Two-electron density-matrix bounds for H₃SiOH⁺ with Si–H2 and Si–H4 at 2.3 Å, (7e, 7o)

The model geometry is Cs, with these bond lengths in Å: Si–O 1.62; O–H1 0.97; Si–H2, Si–H4 1.56; Si–H3 1.47. Angles: H3–Si–O 121°, H2–Si–O 105°, H1–O–Si 131°. Dihedrals: H2–Si–O–H1 140°, H3–Si–O–H1 0°. From there Si–H2 and Si–H4 are set to 2.3 Å, the pieces moving rigidly. H is the Coulomb Hamiltonian of 7 electrons in the 7 natural orbitals of a ²A″ CASSCF/cc-pVDZ solution, with 9 inner orbitals (8 a′, 1 a″) kept full. This finite model is defined by its integrals in double precision, and its lower bounds say nothing about the continuum.

Orbitals (Cs labels; main atomic weights; outer means beyond the valence shells):
1 (a′): σ(Si–H3); H3 1s 46%, Si 3s 31%
2 (a″): O 2p
3 (a′): σ(Si–H2, Si–H4); H2/H4 1s 44%, Si 3p 34%
4 (a″): σ(Si–H2, Si–H4); H2/H4 1s 89%, Si 3p 8%
5 (a′): σ*(Si–H2, Si–H4); H2/H4 1s 55%, Si 3s 20%
6 (a″): partly outer
7 (a′): σ*(Si–H3); H3 1s 42%, Si 3p 36%

The determinant Φ with occupations |2221000⟩ and unpaired spins up lies at −365.6407 hartree. E is H's lowest doublet eigenvalue, in millihartree (mEh) from there, and −E will be called the correlation energy. How closely does each positivity condition bound E, and what does it forbid?

Energy bounds are rounded outwards (lower ones down, upper ones up). The gaps and percentages that follow come from the printed numbers, and are rounded down where marked ≥.

⟨H⟩ is linear in the one- and two-electron density matrices (the moments), so its minimum under conditions that every state obeys is a lower bound, here certified in interval arithmetic. The minimizing moments are called the optimum. With annihilators a, occupations n = a†a and their total N, ⟨B†B⟩ ≥ 0 for any linear combination B of monomials aa (D), a†a† (Q) or a†a (G). For aaa (T1) or a†aa (T2), the three-electron terms cancel in ⟨B†B + BB†⟩ ≥ 0. With S_z = S = 1/2, the sum rules are ⟨X(N↑ − 4)⟩ = ⟨X(N↓ − 3)⟩ = ⟨XS₊⟩ = 0 for X = 1 or a†a. They fix 6 ↑↑, 12 ↑↓ and 3 ↓↓ electron pairs, and 3, 12 and 6 hole pairs. The 903 distinct moments fill blocks of these sizes.
operators | A′ | A″
D, Q, ΔS_z = 0 | 25 | 24
D, Q, ΔS_z = ±1 | 9 | 12
G, ΔS_z = 0 | 50 | 48
G, ΔS_z = ±1 | 25 | 24
T1, ΔS_z = ±1/2 | 72 | 75
T1, ΔS_z = ±3/2 | 16 | 19
T2, ΔS_z = ±1/2 | 244 | 246
T2, ΔS_z = ±3/2 | 72 | 75

H couples Φ by V = 131 mEh to a function with occupations |2211100⟩ that lies Δ = 399 above it, so those two alone reach about Δ/2 − √(V² + Δ²/4) = −39. Full CI (392 ²A″ functions) gives a state Ψ with the leading weights |2221000⟩ 0.833, |2211100⟩ 0.099, |2201200⟩ 0.044, |2021020⟩ 0.0084, |0221002⟩ 0.0046, |0221101⟩ 0.0021 and occupations 1.980, 1.978, 1.805, 1.000, 0.196, 0.022, 0.019. Ψ proves E ≤ −100.4572 and is numerically exact, so a lower bound's gap to that is its own slack. Among cheaper upper bounds, CISD (85 functions) gives −94.9, CISDT (233 functions) gives −98.4 and CISDTQ (353 functions) gives −100.410, with excitations counted by orbital occupations.

In the ladder, Pauli caps each spin orbital at one electron. An eigenvalue is the least value of a condition's mean square over B with coefficients of norm 1, and the last column has those below −10⁻⁵ of the next two conditions, at each optimum.
conditions | E ≥ | gap | gap over −E | seconds | eigenvalues
D | −2305 | 2204.5428 | 2195% | 0.8 | Q −2.5, G −8.9
D+Pauli | −1360 | 1259.5428 | 1254% | 0.8 | Q −1.0, G −3.6
DQ | −137.1 | 36.6428 | 36% | 0.8 | G −0.17, T1 −0.068
DG | −105.51 | 5.0528 | 5.0% | 1.2 | Q −0.022, T1 −0.023
DQG | −104.17 | 3.7128 | 3.7% | 1.4 | T1 −0.0059, T2 −0.012
DQG+T1 | −101.107 | 0.6498 | 0.65% | 2.4 | T2 −0.0017
DQG+T2 | −100.4872 | 0.0300 | 0.030% | 14 | T1 −0.00001
DQG+T1+T2 | −100.4855 | 0.0283 | 0.028% | 16 | –

D alone lets orbital 1 [σ(Si–H3)] hold 3.39 electrons, and Pauli closes 43% of the D gap.

The D+Pauli optimum violates Q, for example on orbital 2 [O 2p]. For B = a†₂↑a†₂↓, B†B = (1−n₂↑)(1−n₂↓) = 1 − n₂↑ − n₂↓ + n₂↑n₂↓ has the mean 0.011 in Ψ, but −0.899 in that optimum. In all, Q closes 97% of the D+Pauli gap. Imposing this inequality alone gives E ≥ −1099, or 21% of the gain from Q.

The DQ optimum violates G, for example on orbital 2 [O 2p]. For B = a†₂↑a₂↓, B†B = (1−n₂↑)n₂↓ = n₂↓ − n₂↑n₂↓ has the rounded mean 0.000 in Ψ, but −0.014 in that optimum. In all, G closes 90% of the DQ gap. Imposing this inequality alone gives E ≥ −135.4, or 5.2% of the gain from G.

The DG optimum violates Q, for example on orbitals 2 [O 2p] and 4 [σ(Si–H2, Si–H4)]. Take B₁ = a†₂↑a†₂↓ and B₂ = a†₄↑a†₄↓.
rounded mean of | Ψ | DG
B₁†B₁ = (1−n₂↑)(1−n₂↓) = 1 − n₂↑ − n₂↓ + n₂↑n₂↓ | 0.0108 | 0.0108
B₂†B₂ = (1−n₄↑)(1−n₄↓) = 1 − n₄↑ − n₄↓ + n₄↑n₄↓ | 0.0007 | 0.0019
B₁†B₂ = a₂↓a₂↑a†₄↑a†₄↓ = a†₄↑a†₄↓a₂↓a₂↑ | −0.0001 | −0.0103
In the last column the cross term's size exceeds the Cauchy–Schwarz limit √(0.0108×0.0019) = 0.0045. For B = B₁ + B₂, ⟨B†B⟩ = 0.0108 + 0.0019 − 2×0.0103 = −0.0079, against 0.0113 in Ψ. In all, Q closes 27% of the DG gap. Imposing this 2×2 block alone gives E ≥ −105.49, or 1.5% of the gain from Q. All of Q on these 2 orbitals gives E ≥ −105.49, or 1.5% of that gain.

The DQG optimum violates T1, for example on orbitals 2 [O 2p], 4 [σ(Si–H2, Si–H4)] and 6 [partly outer]. For B = a₆↓a₄↓a₂↓ (braces are anticommutators), {B†, B} = n₂↓n₄↓n₆↓ + (1−n₂↓)(1−n₄↓)(1−n₆↓) = 1 − n₂↓ − n₄↓ − n₆↓ + n₂↓n₄↓ + n₂↓n₆↓ + n₄↓n₆↓ has the rounded mean 0.000 in Ψ, but −0.002 in that optimum. In all, T1 closes 82% of the DQG gap. Imposing this inequality alone gives E ≥ −104.12, or 1.6% of the gain from T1. All of T1 on these 3 orbitals gives E ≥ −104.00, or 5.6% of that gain.

The DQG optimum violates T2, for example on orbitals 4 [σ(Si–H2, Si–H4)] and 6 [partly outer]. For B = a†₆↑a₆↓a₄↓, {B†, B} = n₄↓(1−n₆↑)n₆↓ + (1−n₄↓)n₆↑(1−n₆↓) = n₆↑ − n₄↓n₆↑ + n₄↓n₆↓ − n₆↑n₆↓ has the rounded mean 0.000 in Ψ, but −0.002 in that optimum. In all, T2 closes 99.2% of the DQG gap. Imposing this inequality alone gives E ≥ −104.12, or 1.4% of the gain from T2. All of T2 on these 2 orbitals gives E ≥ −104.11, or 1.6% of that gain.

The DQG+T1 optimum violates T2, for example on orbitals 4 [σ(Si–H2, Si–H4)], 5 [σ*(Si–H2, Si–H4)] and 6 [partly outer]. Take B₁ = a†₅↑a₆↓a₅↓ and B₂ = a†₆↑a₆↓a₄↓.
rounded mean of | Ψ | DQG+T1
{B₁†, B₁} = (1−n₅↑)n₅↓n₆↓ + n₅↑(1−n₅↓)(1−n₆↓) = n₅↑ − n₅↑n₅↓ − n₅↑n₆↓ + n₅↓n₆↓ | 0.08617 | 0.08547
{B₂†, B₂} = n₄↓(1−n₆↑)n₆↓ + (1−n₄↓)n₆↑(1−n₆↓) | 0.00050 | 0.00020
{B₁†, B₂} = −[n₆↓ + (1−n₆↓)]a†₅↓a†₆↑a₅↑a₄↓ = −a†₅↓a†₆↑a₅↑a₄↓ | −0.00416 | −0.00497
In the last column the cross term's size exceeds the Cauchy–Schwarz limit √(0.08547×0.00020) = 0.00413. For B = B₁ + 13B₂, ⟨B†B + BB†⟩ = 0.08547 + 169×0.00020 − 26×0.00497 = −0.00995, against 0.06251 in Ψ. In all, T2 closes 96% of the DQG+T1 gap. Imposing this 2×2 block alone gains next to nothing. All of T2 on these 3 orbitals gives E ≥ −101.105, or 0.3% of the gain from T2.

The optima's moments, here and above, are uncertified. In this selection, n with no arrow counts both spins, and S is an orbital's spin.
rounded mean of | Ψ | DQG+T1+T2 | DQG+T1 | DQG | DQ
n₁ | 1.980 | 1.980 | 1.979 | 1.977 | 1.961
n₂ | 1.978 | 1.978 | 1.977 | 1.975 | 1.962
n₃ | 1.805 | 1.805 | 1.804 | 1.800 | 1.812
n₄ | 1.000 | 1.000 | 1.001 | 1.003 | 1.008
n₅ | 0.196 | 0.196 | 0.197 | 0.200 | 0.186
n₆ | 0.022 | 0.022 | 0.022 | 0.024 | 0.035
n₇ | 0.019 | 0.019 | 0.019 | 0.021 | 0.036
a†₅↑a†₅↓a₃↓a₃↑ | −0.194 | −0.194 | −0.194 | −0.190 | −0.206
a†₆↑a†₆↓a₂↓a₂↑ | −0.099 | −0.099 | −0.100 | −0.103 | −0.166
a†₇↑a†₇↓a₁↓a₁↑ | −0.074 | −0.074 | −0.075 | −0.082 | −0.127
S₃·S₄ | −0.050 | −0.050 | −0.050 | −0.052 | −0.050
S₄·S₅ | −0.050 | −0.050 | −0.050 | −0.048 | −0.047

So −100.4855 ≤ E ≤ −100.4572. CISD provably holds at least 94.9/104.17 ≥ 91.1% of the correlation energy by DQG, and 94.9/100.4855 ≥ 94.4% by DQG+T1+T2.